Density-matrix bounds for BrCF as the orbital space grows

The model geometry is Cs, with these bond lengths in Å: C–F 1.28; C–Br 1.93. Angle: Br–C–F 107°. H(M) is the Coulomb Hamiltonian of 8 electrons in the 4 highest filled orbitals of restricted Hartree–Fock/cc-pVDZ and the first M − 4 of their MP2 natural virtual orbitals, with 21 inner orbitals (16 a′, 5 a″) kept full. This finite model is defined by its integrals in double precision, and its lower bounds say nothing about the continuum.

Orbitals (Cs labels; main atomic weights; outer means beyond the valence shells):
1 (a′): mixed; Br 4p 30%, C 2s 28%, C 2p 20%
2 (a′): mixed; Br 4p 76%, C 2p 14%
3 (a″): Br 4pπ
4 (a′): in-plane π*(C–F, C–Br); Br 4p 49%, C 2p 29%
5 (a′): σ*(C–Br); C 2p 43%, Br 4p 32%, non-valence 14%
6 (a″): π*(C–F, C–Br); C 2p 63%, non-valence 26%
7 (a′), 8 (a′), 9 (a″): outer Br d
10 (a′): outer
11 (a″): outer Br d
12 (a′): outer

E(M) is its lowest singlet eigenvalue, in millihartree (mEh) from the Hartree–Fock determinant Φ, at −2709.5905 hartree. How tight are the lower bounds at M = 5, 6, 7, 9, 10, 11 and 12, and does a bound for one space hold in the next?

Energy bounds are rounded outwards (lower ones down, upper ones up), and the tabulated MP2, CCSD and CCSD(T) energies towards E. The gaps and percentages that follow come from the printed numbers, and are rounded up where marked ≤.

⟨H⟩ is linear in the one- and two-electron density matrices (the moments), so its minimum under conditions that every state obeys is a lower bound, here certified in interval arithmetic. The minimizing moments are called the optimum. With annihilators a, occupations n = a†a and their total N, ⟨B†B⟩ ≥ 0 for any linear combination B of monomials aa (D), a†a† (Q) or a†a (G). For aaa (T1) or a†aa (T2), the three-electron terms cancel in ⟨B†B + BB†⟩ ≥ 0. The moments are spin-invariant, and obey the sum rules ⟨X(N − 8)⟩ = ⟨XS_z⟩ = 0 for X = 1 or a†a.

The MP2 occupations of orbitals 5 to 12 are 0.030, 0.021, 0.013, 0.011, 0.011, 0.0086, 0.0080, 0.0057. Full CI gives the trial states Ψ, which are numerically exact.
M | determinants | totally symmetric singlet functions | distinct moments | E ≤
5 | C(5,4)² = 25 | 11 | 118 | −14.9566
6 | C(6,4)² = 225 | 57 | 204 | −32.5491
7 | C(7,4)² = 1,225 | 260 | 365 | −46.4436
9 | C(9,4)² = 15,876 | 2,688 | 918 | −78.53
10 | C(10,4)² = 44,100 | 7,028 | 1,391 | −90.28
11 | C(11,4)² = 108,900 | 16,430 | 1,969 | −104.66
12 | C(12,4)² = 245,025 | 35,585 | 2,778 | −115.2

Lower bounds, each with its gap over the correlation energy −E(M) and its seconds (– was not run):
M | DQ | DQG | DQG+T1 | DQG+T1+T2
5 | −14.9567 (≤ 0.00067%, 0.05) | −14.9567 (≤ 0.00067%, 0.1) | −14.9567 (≤ 0.00067%, 0.2) | −14.9567 (≤ 0.00067%, 0.4)
6 | −98.4 (202%, 0.08) | −34.282 (5.3%, 0.2) | −33.381 (2.6%, 0.3) | −32.5834 (0.11%, 1.3)
7 | −222.5 (379%, 0.2) | −52.32 (13%, 0.3) | −48.57 (4.6%, 0.7) | −46.5728 (0.28%, 3.3)
9 | −501 (538%, 0.8) | −95.63 (22%, 1.1) | −86.11 (9.7%, 3.3) | –
10 | −602 (567%, 2.5) | −110.5 (22%, 3.2) | −100.59 (11%, 7.4) | –
11 | −744 (611%, 4.4) | −127.4 (22%, 5.6) | −118.86 (14%, 18) | –
12 | −814 (607%, 10) | −137.0 (19%, 16) | – | –
At M = 5 there are only two holes, for which Q is exact.

At M = 6 (moments are uncertified), the DQG optimum violates T1, for example on orbitals 1 [mixed], 3 [Br 4pπ], 4 [in-plane π*(C–F, C–Br)], 5 [σ*(C–Br)] and 6 [π*(C–F, C–Br)]. Take B₁ = a₃↑a₁↓a₁↑, B₂ = a₆↑a₅↑a₄↓ and B₃ = a₆↓a₆↑a₃↑, with {B₁†, B₂} = 0 (braces are anticommutators).
rounded mean of | Ψ | DQG
{B₁†, B₁} = n₁↑n₁↓n₃↑ + (1−n₁↑)(1−n₁↓)(1−n₃↑) = 1 − n₁↑ − n₁↓ − n₃↑ + n₁↑n₁↓ + n₁↑n₃↑ + n₁↓n₃↑ | 0.98266 | 0.98351
{B₂†, B₂} = n₄↓n₅↑n₆↑ + (1−n₄↓)(1−n₅↑)(1−n₆↑) | 0.00424 | 0.00513
{B₃†, B₃} = n₃↑n₆↑n₆↓ + (1−n₃↑)(1−n₆↑)(1−n₆↓) | 0.00380 | 0.00383
{B₁†, B₃} = [n₃↑ + (1−n₃↑)]a†₁↑a†₁↓a₆↓a₆↑ = a†₁↑a†₁↓a₆↓a₆↑ | −0.04333 | −0.05496
{B₂†, B₃} = −[n₆↑ + (1−n₆↑)]a†₄↓a†₅↑a₆↓a₃↑ = −a†₄↓a†₅↑a₆↓a₃↑ | 0.00166 | 0.00265
For B = B₁ − 7B₂ + 14B₃, the last column gives ⟨B†B + BB†⟩ = 0.98351 + 49×0.00513 + 196×0.00383 − 28×0.05496 − 196×0.00265 = −0.07272, against 0.39662 in Ψ. Alone, this 3×3 block gives E ≥ −34.258, closing 1.4% of the gap.

At M = 6, the DQG optimum violates T2, for example on orbitals 3 [Br 4pπ], 5 [σ*(C–Br)] and 6 [π*(C–F, C–Br)]. Take B₁ = a†₆↓a₅↓a₃↑ and B₂ = a†₅↑a₆↑a₃↑.
rounded mean of | Ψ | DQG
{B₁†, B₁} = n₃↑n₅↓(1−n₆↓) + (1−n₃↑)(1−n₅↓)n₆↓ = n₆↓ + n₃↑n₅↓ − n₃↑n₆↓ − n₅↓n₆↓ | 0.0155 | 0.0154
{B₂†, B₂} = n₃↑(1−n₅↑)n₆↑ + (1−n₃↑)n₅↑(1−n₆↑) | 0.0037 | 0.0014
{B₁†, B₂} = [n₃↑ + (1−n₃↑)]a†₅↑a†₅↓a₆↓a₆↑ = a†₅↑a†₅↓a₆↓a₆↑ | 0.0055 | 0.0061
In the last column the cross term's size exceeds the Cauchy–Schwarz limit √(0.0154×0.0014) = 0.0046. For B = B₁ − 2B₂, ⟨B†B + BB†⟩ = 0.0154 + 4×0.0014 − 4×0.0061 = −0.0034, against 0.0083 in Ψ. Alone, this 2×2 block gives E ≥ −34.217, closing 3.8% of the gap.

At M = 7, the DQG optimum violates T1, for example on orbitals 1 [mixed], 3 [Br 4pπ], 5 [σ*(C–Br)] and 6 [π*(C–F, C–Br)]. Take B₁ = a₃↑a₁↓a₁↑, B₂ = a₅↓a₅↑a₃↑ and B₃ = a₆↓a₆↑a₃↑.
rounded mean of | Ψ | DQG
{B₁†, B₁} = n₁↑n₁↓n₃↑ + (1−n₁↑)(1−n₁↓)(1−n₃↑) = 1 − n₁↑ − n₁↓ − n₃↑ + n₁↑n₁↓ + n₁↑n₃↑ + n₁↓n₃↑ | 0.9801 | 0.9826
{B₂†, B₂} = n₃↑n₅↑n₅↓ + (1−n₃↑)(1−n₅↑)(1−n₅↓) | 0.0159 | 0.0176
{B₃†, B₃} = n₃↑n₆↑n₆↓ + (1−n₃↑)(1−n₆↑)(1−n₆↓) | 0.0038 | 0.0037
{B₁†, B₂} = [n₃↑ + (1−n₃↑)]a†₁↑a†₁↓a₅↓a₅↑ = a†₁↑a†₁↓a₅↓a₅↑ | −0.0407 | −0.0354
{B₁†, B₃} = [n₃↑ + (1−n₃↑)]a†₁↑a†₁↓a₆↓a₆↑ = a†₁↑a†₁↓a₆↓a₆↑ | −0.0429 | −0.0624
{B₂†, B₃} = [n₃↑ + (1−n₃↑)]a†₅↑a†₅↓a₆↓a₆↑ = a†₅↑a†₅↓a₆↓a₆↑ | 0.0053 | 0.0065
For B = B₁ − 3B₂ + 13B₃, the last column gives ⟨B†B + BB†⟩ = 0.9826 + 9×0.0176 + 169×0.0037 + 6×0.0354 − 26×0.0624 − 78×0.0065 = −0.1507, against 0.4808 in Ψ. Alone, this 3×3 block gives E ≥ −52.24, closing 1.4% of the gap.

At M = 7, the DQG optimum violates T2, for example on orbitals 1 [mixed], 3 [Br 4pπ] and 6 [π*(C–F, C–Br)]. Take B₁ = a†₆↓a₃↑a₁↓ and B₂ = a†₁↑a₆↑a₃↑.
rounded mean of | Ψ | DQG
{B₁†, B₁} = n₁↓n₃↑(1−n₆↓) + (1−n₁↓)(1−n₃↑)n₆↓ = n₆↓ + n₁↓n₃↑ − n₁↓n₆↓ − n₃↑n₆↓ | 0.9758 | 0.9776
{B₂†, B₂} = (1−n₁↑)n₃↑n₆↑ + n₁↑(1−n₃↑)(1−n₆↑) | 0.0025 | 0.0027
{B₁†, B₂} = −[n₃↑ + (1−n₃↑)]a†₁↑a†₁↓a₆↓a₆↑ = −a†₁↑a†₁↓a₆↓a₆↑ | 0.0429 | 0.0624
In the last column the cross term's size exceeds the Cauchy–Schwarz limit √(0.9776×0.0027) = 0.0514. For B = B₁ − 12B₂, ⟨B†B + BB†⟩ = 0.9776 + 144×0.0027 − 24×0.0624 = −0.1312, against 0.3062 in Ψ. Alone, this 2×2 block gives E ≥ −52.24, closing 1.4% of the gap.

The best bounds enclose the fall in E at each step. The last two columns name the first trial state that lies below the smaller space's lower bound.
step | at least | at most | undercuts DQG | undercuts DQ
5 → 6 | −14.9567 − (−32.5491) = 17.5924 | −14.9566 − (−32.5834) = 17.6268 | M = 6 | M = 6
6 → 7 | −32.5834 − (−46.4436) = 13.8602 | −32.5491 − (−46.5728) = 14.0237 | M = 7 | M = 11
7 → 9 | −46.5728 − (−78.53) = 31.9572 | −46.4436 − (−86.11) = 39.6664 | M = 9 | none here
9 → 10 | −86.11 − (−90.28) = 4.17 | −78.53 − (−100.59) = 22.06 | M = 11 | none here
10 → 11 | −100.59 − (−104.66) = 4.07 | −90.28 − (−118.86) = 28.58 | M = 12 | none here
11 → 12 | −118.86 − (−115.2) = −3.66, but 0 since the spaces are nested | −104.66 − (−137.0) = 32.34 | none here | none here
So a bound does not carry over: the best one for M = 5, 6, 7, 9 or 10 is provably false in the next space.

Floating-point approximations, and the side of E(M) on which the bounds put them:
M | MP2 | CCSD | CCSD(T)
5 | −9.8 above | −14.9566 undecided | −14.9566 undecided
6 | −24.6 above | −31.93 above | −32.391 above
7 | −38.4 above | −45.66 above | −46.256 above
9 | −67.4 above | −77.59 above | −78.28 above
10 | −77.2 above | −89.14 above | −89.99 above
11 | −88.1 above | −103.19 above | −104.28 above
12 | −97.4 above | −113.3 above | −114.8 above
With all 30 virtual orbitals, MP2 gives −134.1.